Local energies for the four-state quantum Potts model on a star with three arms

The bonds ⟨ij⟩ are 1–2, 1–3, 1–4. Each site has one of four colours. A bond with equal colours has energy J, and each change of one site's colour has amplitude −h. Enclose the lowest eigenvalue E₀ for
  (a) J = 3; h = 1
  (b) J = 2; h = 3
  (c) J = 2; h = 1 on site 1 and 2 elsewhere

Bounds are rounded outwards (lower ones down, upper ones up). Percentages come from the rounded numbers as printed.

(a) No off-diagonal element is positive, so by Perron–Frobenius some ground state is nonnegative and has every symmetry. Up to the site permutations (2 3 4) and (2 3), and renaming the colours, the amplitudes (with their weights) are ψ₁ on AAAA (4), ψ₂ on AAAB (36), ψ₃ on AABB (36), ψ₄ on AABC (72), ψ₅ on ABBB (12), ψ₆ on ABBC (72), ψ₇ on ABCD (24). The weight w counts the configurations that share an amplitude. H is symmetric for the squared norm Σ wψ², and ⟨H⟩ = Σ wψ(Hψ)/Σ wψ². On the amplitudes, H acts as
  (Hψ)₁ = 9ψ₁ − 9ψ₂ − 3ψ₅
  (Hψ)₂ = −ψ₁ + 4ψ₂ − 3ψ₃ − 4ψ₄ − 2ψ₆
  (Hψ)₃ = −3ψ₂ + 3ψ₃ − 4ψ₄ − ψ₅ − 4ψ₆
  (Hψ)₄ = −2ψ₂ − 2ψ₃ − ψ₄ − 2ψ₆ − 2ψ₇
  (Hψ)₅ = −ψ₁ − 3ψ₃ − 2ψ₅ − 6ψ₆
  (Hψ)₆ = −ψ₂ − 2ψ₃ − 2ψ₄ − ψ₅ − 4ψ₆ − 2ψ₇
  (Hψ)₇ = −6ψ₄ − 6ψ₆
The row sums are −3, −6, −9, −9, −12, −12, −12, so E₀ ≥ −12 (Gershgorin).

For any positive ψ, the lowest level is a weighted average of the entry-by-entry ratios Hψ/ψ, as the overlap of ψ with that nonnegative ground state shows. So the least ratio is a lower bound (Barta), while ⟨H⟩ is an upper bound. ψ = (2, 3, 3, 3, 4, 4, 4) gives Hψ = (−21, −19, −32, −31, −43, −43, −42), with ratios of about −10.5, −6.33, −10.67, −10.33, −10.75, −10.75, −10.5. The least gives E₀ ≥ −43/4 = −10.75, and ⟨H⟩ = (−168 − 2052 − 3456 − 6696 − 2064 − 12384 − 4032)/(16 + 324 + 324 + 648 + 192 + 1152 + 384) = −7713/760 ≤ −10.1486.

ψ = (7, 9, 12, 12, 18, 17, 17) gives Hψ = (−72, −89, −125, −122, −181, −177, −174), with ratios of about −10.29, −9.89, −10.42, −10.17, −10.06, −10.41, −10.24. The least gives E₀ ≥ −125/12 ≥ −10.4167, and ⟨H⟩ = (−2016 − 28836 − 54000 − 105408 − 39096 − 216648 − 70992)/(196 + 2916 + 5184 + 10368 + 3888 + 20808 + 6936) ≤ −10.2790.

ψ = (30, 38, 52, 51, 76, 74, 73) gives Hψ = (−300, −386, −534, −525, −782, −762, −750), with ratios of about −10, −10.16, −10.27, −10.29, −10.29, −10.30, −10.27. The least gives E₀ ≥ −381/37 ≥ −10.2973, and ⟨H⟩ = (−36000 − 528048 − 999648 − 1927800 − 713184 − 4059936 − 1314000)/(3600 + 51984 + 97344 + 187272 + 69312 + 394272 + 127896) ≤ −10.2810.

Hence −10.2973 ≤ E₀ ≤ −10.2810, a gap of 0.16% of the trial energy's depth below the best unsymmetrized configuration (at 0). Numerically (uncertified) E₀ ≈ −10.2811, so the lower bound has over 99% of the slack.

(b) Now
  (Hψ)₁ = 6ψ₁ − 27ψ₂ − 9ψ₅
  (Hψ)₂ = −3ψ₁ − 2ψ₂ − 9ψ₃ − 12ψ₄ − 6ψ₆
  (Hψ)₃ = −9ψ₂ + 2ψ₃ − 12ψ₄ − 3ψ₅ − 12ψ₆
  (Hψ)₄ = −6ψ₂ − 6ψ₃ − 10ψ₄ − 6ψ₆ − 6ψ₇
  (Hψ)₅ = −3ψ₁ − 9ψ₃ − 6ψ₅ − 18ψ₆
  (Hψ)₆ = −3ψ₂ − 6ψ₃ − 6ψ₄ − 3ψ₅ − 12ψ₆ − 6ψ₇
  (Hψ)₇ = −18ψ₄ − 18ψ₆
The row sums are −30, −32, −34, −34, −36, −36, −36, so E₀ ≥ −36.

ψ = (12, 13, 14, 14, 15, 15, 15) gives Hψ = (−414, −446, −482, −482, −522, −522, −522), with ratios of about −34.5, −34.31, −34.43, −34.43, −34.8, −34.8, −34.8. The least gives E₀ ≥ −174/5 = −34.8, and ⟨H⟩ = (−19872 − 208728 − 242928 − 485856 − 93960 − 563760 − 187920)/(576 + 6084 + 7056 + 14112 + 2700 + 16200 + 5400) ≤ −34.5883.

ψ = (68, 73, 79, 79, 86, 86, 86) gives Hψ = (−2337, −2525, −2737, −2734, −2979, −2973, −2970), with ratios of about −34.37, −34.59, −34.65, −34.61, −34.64, −34.57, −34.53. The least gives E₀ ≥ −2737/79 ≥ −34.6456, and ⟨H⟩ = (−635664 − 6635700 − 7784028 − 15550992 − 3074328 − 18408816 − 6130080)/(18496 + 191844 + 224676 + 449352 + 88752 + 532512 + 177504) ≤ −34.5899.

Hence −34.6456 ≤ E₀ ≤ −34.5899, a gap of 0.16% of the trial energy's depth below the best unsymmetrized configuration (at 0). Numerically E₀ ≈ −34.5900, so the lower bound has over 99% of the slack.

(c) Now
  (Hψ)₁ = 6ψ₁ − 18ψ₂ − 3ψ₅
  (Hψ)₂ = −2ψ₁ − 5ψ₃ − 8ψ₄ − 2ψ₆
  (Hψ)₃ = −5ψ₂ + 2ψ₃ − 8ψ₄ − 2ψ₅ − 6ψ₆
  (Hψ)₄ = −4ψ₂ − 4ψ₃ − 4ψ₄ − 4ψ₆ − 3ψ₇
  (Hψ)₅ = −ψ₁ − 6ψ₃ − 2ψ₅ − 12ψ₆
  (Hψ)₆ = −ψ₂ − 3ψ₃ − 4ψ₄ − 2ψ₅ − 7ψ₆ − 4ψ₇
  (Hψ)₇ = −9ψ₄ − 12ψ₆
The row sums are −15, −17, −19, −19, −21, −21, −21, so E₀ ≥ −21.

ψ = (13, 15, 17, 17, 20, 20, 20) gives Hψ = (−252, −287, −337, −336, −395, −394, −393), with ratios of about −19.38, −19.13, −19.82, −19.76, −19.75, −19.7, −19.65. The least gives E₀ ≥ −337/17 ≥ −19.8236, and ⟨H⟩ = (−13104 − 154980 − 206244 − 411264 − 94800 − 567360 − 188640)/(676 + 8100 + 10404 + 20808 + 4800 + 28800 + 9600) ≤ −19.6710.

ψ = (51, 59, 69, 69, 82, 81, 81) gives Hψ = (−1002, −1161, −1359, −1355, −1601, −1597, −1593), with ratios of about −19.65, −19.68, −19.70, −19.64, −19.52, −19.72, −19.67. The least gives E₀ ≥ −1597/81 ≥ −19.7161, and ⟨H⟩ = (−204408 − 2465964 − 3375756 − 6731640 − 1575384 − 9313704 − 3096792)/(10404 + 125316 + 171396 + 342792 + 80688 + 472392 + 157464) ≤ −19.6726.

Hence −19.7161 ≤ E₀ ≤ −19.6726, a gap of 0.22% of the trial energy's depth below the best unsymmetrized configuration (at 0). Numerically E₀ ≈ −19.6727, so the lower bound has over 99% of the slack.